Weighted clusters for the spin-1/2 Heisenberg model in a field on the diamond-decorated Union Jack lattice, J = (1, 1, 1, 1, 1), h = 0.6

Spins 1/2 sit on the infinite Union Jack lattice with every bond replaced by a bonded pair of sites, each joined to both its ends. Its 2D cell has 14 sites (A, B, C1 to C4, D1 to D8), and C1(0,1) is C1 shifted by (0,1) cells. Each cell's 30 bonds form five symmetry classes:
class 1, J₁ = 1: A–C1, A–C1(0,1), A–C2, A–C2(1,0), A–C3, A–C3(1,0), A–C4, A–C4(0,1) (making a connected net)
class 2, J₂ = 1: C1–C4, C2–C3 (making dimers)
class 3, J₃ = 1: A–D1, A–D2, A–D3, A–D4, A–D5, A–D6(1,1), A–D7(1,1), A–D8 (making eight-arm stars)
class 4, J₄ = 1: B–D1(0,−1), B–D2(0,−1), B–D3(−1,0), B–D4(−1,0), B–D5, B–D6, B–D7, B–D8 (making eight-arm stars)
class 5, J₅ = 1: D1–D2, D3–D4, D5–D8, D6–D7 (making dimers)
H = Σ J Sᵢ·Sⱼ − h Σ Sᶻᵢ counts each bond once, with h = 0.6 and ħ = 1. Bound the ground-state energy per site, e.

Bounds are rounded outwards (lower ones down, upper ones up), and the levels in the term-by-term sum down. Unless stated otherwise, gaps and percentages come from the printed numbers.

Let c₁, c₂, c₃, c₄, c₅ be the means of ⟨S·S⟩ over each class and m(A), m(B), m(C), m(D) those of ⟨Sᶻ⟩ over each letter's sites. Then e = (4/7)c₁ + (1/7)c₂ + (4/7)c₃ + (4/7)c₄ + (2/7)c₅ − (3/70)m(A) − (3/70)m(B) − (6/35)m(C) − (12/35)m(D). Let each bond take the field 0.0375 |J| from an A site, 0.075 |J| from a B site, 0.2 |J| from a C site and 0.2 |J| from a D site. One bond splits by its total Sᶻ, with levels −0.25 ± √(0.5² + 0.08125²), 0.13125, 0.36875 in classes 1 and 3; −0.75, 0.25, 0.05, 0.45 in classes 2 and 5; −0.25 ± √(0.5² + 0.0625²), 0.1125, 0.3875 in class 4. Term by term, e ≥ −(8/7) × 0.7566 − (3/7) × 0.75 − (4/7) × 0.7539 > −1.6170.

Any state bounds e from above. These repeat a unit along the given cell vectors, perhaps with commuting or disjoint gates on top, so that interval arithmetic can evaluate them on the infinite lattice.
optimized unit | repeated by | e ≤
14 unentangled spins | (1,0) (0,1) | −0.5357
14 spins with 30 commuting gates exp(−iθSᶻSᶻ), one a bond, in local axes | (1,0) (0,1) | −0.6003
one 14-site cluster | (1,0) (0,1) | −0.5743
one 14-site cluster joined by two 4-site gates | (1,0) (0,1) | −0.5928

For Anderson's cluster bound, spread one cell's total couplings, 8 for c₁, 2 for c₂, 8 for c₃, 8 for c₄, 4 for c₅, −0.6 for m(A), −0.6 for m(B), −2.4 for m(C) and −4.8 for m(D), over the matching terms in a cluster, to make an operator W. Averaged over its symmetry copies, ⟨W⟩ = 14e in the ground state, so e ≥ λ/14 for its lowest eigenvalue λ. The weights can be tuned, and other terms added with weights that cancel over equivalent places, since neither changes that average. These are five of 32 clusters tried with tuned weights, each the best trade-off of bound and simplicity in its size range, except IV, picked as a weaker contrast:
I, a triangle with five of its 15 neighbours: A, D1, D2, B(0,1), C1(0,1), C4(0,1), C2, D5
II, a triangle with three of its seven neighbours and four further sites: D1, D2, B(0,1), A, D3(−1,1), D4(−1,1), C1, C4, C2(1,0), C3(1,0)
III, a triangle with seven of its 15 neighbours and two further sites: A, D1, D2, B(0,1), D3, D4, D3(−1,1), D4(−1,1), C1, C4, C2(1,0), C3(1,0)
IV, a triangle with three of its seven neighbours and six further sites: D1, D2, B(0,1), A, D3(−1,1), D4(−1,1), C2, C3, C1(0,1), C4(0,1), A(−1,0), A(0,1)
V, a triangle with five of its seven neighbours and six further sites: D1, D2, B(0,1), A, D3, D4, D5(0,1), D6(0,1), D7(0,1), D8(0,1), C2, C3, C1(0,1), C4(0,1)

The table has certified lower bounds on e, with the number of free weights in brackets. The gap is from a row's best bound to the best trial state's energy, relative to that energy's magnitude, 0.6003.
cluster | sites | bonds by class | equal weights | tuned weights | added pair terms | added three-site terms | gap | seconds
I | 8 | 3+1+3+2+1 | −0.7300 | −0.7123 (9) | −0.7121 (33) | −0.7120 (110) | 19% | 2
II | 10 | 4+2+2+4+2 | −0.6941 | −0.6828 (3) | −0.6828 (7) | −0.6828 (16) | 14% | 2
III | 12 | 4+2+4+4+3 | −0.6699 | −0.6595 (6) | −0.6595 (14) | −0.6595 (32) | 9.9% | 3
IV | 12 | 8+2+2+4+2 | −0.7337 | −0.6791 (5) | −0.6737 (15) | −0.6735 (45) | 12% | 5
V | 14 | 4+2+4+6+4 | −0.6519 | −0.6450 (6) | −0.6429 (18) | not run | 7.1% | 9
On V, tuned weights close 13% of the gap from −0.6519 and added pair terms 4.1%.

Number the sites of V from 1 to 14. Each row's terms share its weight evenly.
for | terms | equal weight | mean in a ground state of that W | tuned weight
c₁ | 4–11, 4–12, 4–13, 4–14 | 8 | −0.314 | 8
c₂ | 11–12, 13–14 | 2 | 0.250 | 2
c₃ | 1–4, 2–4 | 4 | −0.302 | 4.9
c₃ | 4–5, 4–6 | 4 | −0.314 | 3.1
c₄ | 1–3, 2–3 | 8/3 | −0.311 | 4.2
c₄ | 3–7, 3–8, 3–9, 3–10 | 16/3 | −0.341 | 3.8
c₅ | 1–2 | 1 | 0.250 | 3.1
c₅ | 5–6 | 1 | 0.250 | 0.3
c₅ | 7–10, 8–9 | 2 | 0.250 | 0.6
m(A) | 4 | −0.6 | −0.389 | −0.6
m(B) | 3 | −0.6 | −0.365 | −0.6
m(C) | 11, 12, 13, 14 | −2.4 | 0.486 | −2.4
m(D) | 1, 2 | −1.2 | 0.469 | −6.3
m(D) | 5, 6 | −1.2 | 0.486 | 0.9
m(D) | 7, 8, 9, 10 | −2.4 | 0.475 | 0.6
Equal weights let c₄ be −0.341 on 3–7 but −0.311 on the equivalent 1–3. Tuning gives these two terms the weights 0.95 and 2.1, and both means become −0.330 in a mixture of the tuned W's lowest states. For total Sᶻ = 3, 4, 5, 6, 7, W's lowest levels are −8.9940, −9.0250, −9.0300, −5.1067, 3.3000, and no other sector goes below the least of them. With these rounded weights, interval Cholesky factorization proves W ≥ −9.0301, so e ≥ −0.6451. The table's −0.6450 comes from a separate certificate, with the weights tuned to seven decimals.

That optimum still tells apart operators that the lattice makes equivalent. Added terms equalize the sets (a) and (b) in turn, each the best of up to four tried, using two of the twelve further free weights.
set | added terms | mean just before its turn | weight
(a) | SˣSˣ + SʸSʸ on 1–12, 1–13, 2–11, 2–14 | 0.015 | 2.9
(a) | SˣSˣ + SʸSʸ on 7–14, 8–11, 9–12, 10–13 | 0.007 | −2.9
(b) | SˣSˣ + SʸSʸ on 1–11, 1–14, 2–12, 2–13 | 0.017 | 2.9
(b) | SˣSˣ + SʸSʸ on 7–13, 8–12, 9–11, 10–14 | 0.009 | −2.9
The 15 earlier weights are now 8, 2, 5, 3, 3.6, 4.4, 3.1, 0.4, 0.5, −0.6, −0.6, −2.4, −3.7, 0.6, −1.7. With this rounding, W ≥ −9.0012, so e ≥ −0.6430, a gain of 0.0021. With unrounded weights, the two steps bring 82% and 18% of the gain. The table's −0.6429 comes from a separate certificate, with all 18 free weights tuned to seven decimals.

The best lower bound is the table's entry for V with added pair terms, whose certificate isn't printed. So −0.6429 ≤ e ≤ −0.6003, which is 0.0646 to 0.1072 below the unentangled state's −0.5357.
uncertified mean | optimum of cluster V | best trial state | difference × coefficient in e
c₁ | −0.3161 | −0.2796 | 0.0209
c₂ | 0.2500 | 0.2500 | 0.0000
c₃ | −0.3012 | −0.2750 | 0.0150
c₄ | −0.3298 | −0.3091 | 0.0118
c₅ | 0.2500 | 0.2500 | 0.0000
m(A) | −0.3966 | −0.4486 | 0.0022
m(B) | −0.3766 | −0.4166 | 0.0017
m(C) | 0.4767 | 0.4932 | −0.0028
m(D) | 0.4675 | 0.4854 | −0.0061
The last column adds up to 0.0427, which differs from cluster V's gap of 0.0426 owing to rounding.

Retuning cluster III, without added terms, at other values of h gives these bounds, beside some of its uncertified means:
h | e ≥ | m(A) | m(B) | m(C) | m(D)
0 | −0.4643 | 0.00 | 0.00 | 0.00 | 0.00
0.2 | −0.5232 | −0.38 | −0.33 | 0.47 | 0.44
0.4 | −0.5911 | −0.39 | −0.35 | 0.48 | 0.45
0.8 | −0.7282 | −0.39 | −0.37 | 0.48 | 0.46
1 | −0.7971 | −0.40 | −0.37 | 0.48 | 0.46
1.4 | −0.9354 | −0.40 | −0.39 | 0.48 | 0.46
Used as a trial state at another h, the original ground state has energy e + (−(1/14)m(A) − (1/14)m(B) − (2/7)m(C) − (4/7)m(D))(h − 0.6), which can't be below that row's bound. Since e ≤ −0.6003, h = 1.4 gives (1/14)m(A) + (1/14)m(B) + (2/7)m(C) + (4/7)m(D) ≤ (−0.9354 + 0.6003)/(−0.8) ≤ 0.419 and h = 0 gives (1/14)m(A) + (1/14)m(B) + (2/7)m(C) + (4/7)m(D) ≥ (−0.4643 + 0.6003)/0.6 ≥ 0.226.